Randomly frozen atoms in a harmonic kagome bilayer: the zero-point energy

Atoms of mass 1 on the infinite kagome bilayer (one layer directly above the other) have one displacement x each. A site has 4 in-plane bonds and 1 interlayer bond. A bond costs ½K(x_i − x_j)², with K = 1 (in-plane) and 1 (interlayer). Independently, with probability 2/3, each atom is frozen in place.
Bound the quantum ground-state energy per atom, e, with ħ = 1.

Bounds and ranges, including those in percent, are rounded outwards (lower ends down, upper ends up). Gaps and other percentages come from the printed bounds.

Let ξ = 1 or 0 be the factor on an atom's inverse mass, so that ξ_k = ⟨ξᵏ⟩ = 1/3 for every k ≥ 1. With D the force-constant matrix in mass-weighted coordinates, e = ½ tr √D per atom. This is 1.079111 to 1.079129 if every ξ = 1, and 0 if every ξ = 0. It is jointly concave in the ξ's and, as a trace norm, jointly convex in their square roots. By Jensen's inequality, the uniform crystal with ξ = 1/3 gives e ≤ 0.624, and that with ξ = 1/9 = ⟨√ξ⟩² gives e ≥ 0.359. The latter is also the energy of two pure domains, up to rounding.

At most μ₀ = 1/3 mode per atom can have ω > 0. The moments μ_k = tr Dᵏ per atom are sums over closed walks on the atoms. Staying has the weight 5/m, and stepping along a bond −K/m. Using one atom j times brings a factor ξ_j:
μ₁ = 5ξ₁ = 5/3
μ₂ = 25ξ₂ + 5ξ₁² = 80/9
μ₃ = 125ξ₃ + 75ξ₁ξ₂ − 4ξ₁³ = 1346/27
μ₄ = 625ξ₄ + 500ξ₁ξ₃ + 255ξ₂² − 40ξ₁²ξ₂ + 8ξ₁⁴ = 23558/81
μ₅ = 3125ξ₅ + 3125ξ₁ξ₄ + 3250ξ₂ξ₃ − 20ξ₁ξ₂² + 140ξ₁³ξ₂ − 20ξ₁⁵ = 425470/243

Now 2e sums ω over the modes, and μ_k sums ω²ᵏ. By Hölder's inequality, e ≤ ½√(μ₀μ₁) ≤ 0.3727 and e ≥ ½√(μ₁³/μ₂) ≥ 0.3608. Polynomials that are nonnegative for ω ≥ 0 and have no odd power beyond ω, summed over the modes, do better:
(ω − 2)²(ω − 3)²(ω² + 10ω + 31) = ω⁶ − 32ω⁴ + 583ω² − 1500ω + 1116 ≥ 0, so 3000e ≤ 1116μ₀ + 583μ₁ − 32μ₂ + μ₃, or e ≤ 0.3697.
ω(ω − 2)²(ω − 3)²(31ω³ + 310ω² + 1111ω + 1500) = 31ω⁸ − 842ω⁶ + 8623ω⁴ − 50004ω² + 54000ω ≥ 0, so 108000e ≥ 50004μ₁ − 8623μ₂ + 842μ₃ − 31μ₄, or e ≥ 0.3671.

Such polynomials with n double roots need the moments up to μ_2n, and the best roots are Gauss nodes. The moments are exact, from an expansion in the fluctuations of ξ with the listed number of terms.
n | μ_2n/μ_(2n−1) | terms | e ≥ | e ≤ | gap/upper bound | seconds from n − 1 to n
2 | 5.83 | 309 | 0.36867 | 0.36942 | 0.20% | 0.003
3 | 6.17 | 2084 | 0.369240 | 0.369308 | 0.018% | 0.008
4 | 6.41 | 13168 | 0.369293 | 0.369302 | 0.0024% | 0.03
In all, 0.369293 ≤ e ≤ 0.369302.

The random mixture lies 2.664% to 2.669% above two pure domains. At other probabilities, with n = 6:
probability | μ₁ | μ₂ | e ≥ | e ≤ | excess over domains
0.1 | 4.5 | 26.55 | 0.976389 | 0.976645 | 0.53% to 0.57%
0.25 | 3.75 | 21.5625 | 0.819191 | 0.819232 | 1.216% to 1.224%
0.5 | 2.5 | 13.75 | 0.551086 | 0.551089 | 2.135% to 2.138%
0.75 | 1.25 | 6.5625 | 0.277644 | 0.277646 | 2.914% to 2.917%
0.9 | 0.5 | 2.55 | 0.111514 | 0.111515 | 3.337% to 3.340%